Bounds from concavity in the t–Jz model on a chain with triangles, pentagons and four sites per cell at n = 3/4

Spin-½ electrons move on an infinite one-dimensional lattice with sites A, B, C and D in each cell, and the operators c are projected so that no site is doubly occupied. Each cell's bonds, with the far end's cell offset in brackets, are of four types:
  α: A–B
  β: A–D, B–D
  γ: A–B(1)
  δ: A–C(1), C–B(1)
Coordination numbers are 4 for A and B, and 2 for C and D.

  H = Σ_bonds [−t T_ij + Jz(Sᶻ_i Sᶻ_j − (1/4) n_i n_j)],

with T_ij = Σ_σ (c†_iσ c_jσ + h.c.), n_i = n_i↑ + n_i↓ and S_i the spin at i. Here t = −1 and Jz = 2. There are n = 3/4 electrons per site, or 3 per cell, with any magnetization, and e is the ground-state energy per site. What do energy bounds at other values of Jz prove about w = ⟨∂H/∂Jz⟩ per site, in any ground state at Jz = 2?

Bounds on e and w are rounded outwards (lower ones down, upper ones up), and a tiny safety margin can shift even round values. Gaps come from the printed numbers.

Here w = 0.25⟨Sᶻ_i Sᶻ_j on α bonds⟩ − 0.0625⟨n_i n_j on α bonds⟩ + 0.5⟨Sᶻ_i Sᶻ_j on β bonds⟩ − 0.125⟨n_i n_j on β bonds⟩ + 0.25⟨Sᶻ_i Sᶻ_j on γ bonds⟩ − 0.0625⟨n_i n_j on γ bonds⟩ + 0.5⟨Sᶻ_i Sᶻ_j on δ bonds⟩ − 0.125⟨n_i n_j on δ bonds⟩, averaged over equivalent terms. The ground state at Jz = 2 is a trial state at any other Jz, so e(Jz) ≤ e(2) + (Jz − 2)w. A lower bound at a larger Jz therefore limits w from below, and one at a smaller Jz from above.

Lower bounds come from Anderson's argument. In a symmetry-averaged state equivalent terms have equal means, so one cell of H − μ Σ n_i has the same mean as any cluster operator h with the same total coefficient for each type of term. That mean is at least the lowest level of h over all particle numbers. The equivalent sites are A ~ B. The coefficients are optimized on the sites A0 B0 D0 B1 C1, and then on A0 B0 C0 D0 A1 B1 C1 D1 B2, in 6 s a point. Sites are named by position, so B1 is site B of cell 1. Upper bounds are from matrix-product states of bond dimension up to 56. The gap between the two is given relative to the energy that the upper bound gains over uncorrelated sites, filled at random.

At Jz = 2, with sites numbered from 1 as listed, the coefficients on five sites, at μ = −0.24, round to
  h = T_12 + 1.87 T_13 + 0.13 T_23 + T_14 + 2 T_15 + 2 Sᶻ_1 Sᶻ_2 + 2.76 Sᶻ_1 Sᶻ_3 + 1.24 Sᶻ_2 Sᶻ_3 + 2 Sᶻ_1 Sᶻ_4 + 4 Sᶻ_1 Sᶻ_5 − 0.5 n_1 n_2 − 0.36 n_1 n_3 − 0.64 n_2 n_3 − 0.5 n_1 n_4 − n_1 n_5 − 0.8 n_1 + 0.77 n_2 + 0.51 n_4 + 0.24 n_5 + 0.24 n_3.
With 0, 1, 2, … electrons the lowest levels are about 0.00, −3.36, −4.415, −4.415, −4.416, −4.420. The proved minimum gives e ≥ [−4.4201 − 0.24 × 3]/4 ≥ −1.2851. A separate certificate, not shown, has less rounded coefficients, and its own minimum over all particle numbers gives −1.2841.

At Jz = 4, the coefficients on five sites, at μ = −1.78, round to
  h = T_12 + 1.9 T_13 + 0.1 T_23 + T_14 + 2 T_15 + 4 Sᶻ_1 Sᶻ_2 + 4.65 Sᶻ_1 Sᶻ_3 + 3.35 Sᶻ_2 Sᶻ_3 + 4 Sᶻ_1 Sᶻ_4 + 8 Sᶻ_1 Sᶻ_5 − n_1 n_2 − 0.9 n_1 n_3 − 1.1 n_2 n_3 − n_1 n_4 − 2 n_1 n_5 + 0.17 n_1 + 1.74 n_2 + 1.65 n_4 + 1.78 n_5 + 1.78 n_3.
The levels are about 0.00, −2.22, −3.207, −3.208, −3.205, −3.205. The proved minimum gives e ≥ [−3.2085 − 1.78 × 3]/4 ≥ −2.1372. A separate certificate with less rounded coefficients gives −2.1363.

The table's other lower bounds, including all those on 9 sites, come from separate certificates that are not shown. Unless stated otherwise, what follows uses the better lower bound in each row.
Jz | lower bound, 5 sites | lower bound, 9 sites | upper bound | uncorrelated sites | gap
0 | −0.7049 | −0.6603 | – | – | –
0.5 | −0.8262 | −0.7811 | – | – | –
1 | −0.9554 | −0.9216 | −0.8857 | −0.2109 | 5.3%
1.5 | −1.1063 | −1.0784 | – | – | –
2 | −1.2841 | −1.2487 | −1.2195 | −0.4219 | 3.7%
3 | −1.6885 | −1.6167 | – | – | –
4 | −2.1363 | −2.0059 | −1.9827 | −0.8438 | 2.0%
6 | −3.0871 | −2.8171 | – | – | –
8 | −4.0641 | −3.7501 | – | – | –

The chords from Jz = 2 are:
  to 0: w ≤ (−1.2195 + 0.6603)/2 ≤ −0.279
  to 0.5: w ≤ (−1.2195 + 0.7811)/1.5 ≤ −0.292
  to 1: w ≤ (−1.2195 + 0.9216) ≤ −0.297
  to 1.5: w ≤ (−1.2195 + 1.0784)/0.5 ≤ −0.282
  to 3: w ≥ (−1.6167 + 1.2195) ≥ −0.398
  to 4: w ≥ (−2.0059 + 1.2195)/2 ≥ −0.394
  to 6: w ≥ (−2.8171 + 1.2195)/4 ≥ −0.400
  to 8: w ≥ (−3.7501 + 1.2195)/6 ≥ −0.422
So −0.394 ≤ w ≤ −0.297, from Jz = 4 and 1. The trial state has −0.357 (uncertified). With five sites the range is −0.459 to −0.264. The short chord to 3 is not the best, and over so small a step the gap 0.0292 amounts to 0.029 in w.

At Jz = 1 the best chords go to 2 and 0: w ≥ (−1.2487 + 0.8857) ≥ −0.363 and w ≤ (−0.8857 + 0.6603) ≤ −0.225, against −0.305 in the trial state.
At Jz = 4 the best chords go to 6 and 2: w ≥ (−2.8171 + 1.9827)/2 ≥ −0.418 and w ≤ (−1.9827 + 1.2487)/2 ≤ −0.367, against −0.398 in the trial state.
Thus w falls by at least 0.004 from Jz = 1 to 4. Concavity also fills in the table: e(2.5) is at least the average of −1.2487 and −1.6167, so at least −1.4327, and at most −1.2195 + 0.5 × (−0.297) ≤ −1.3680.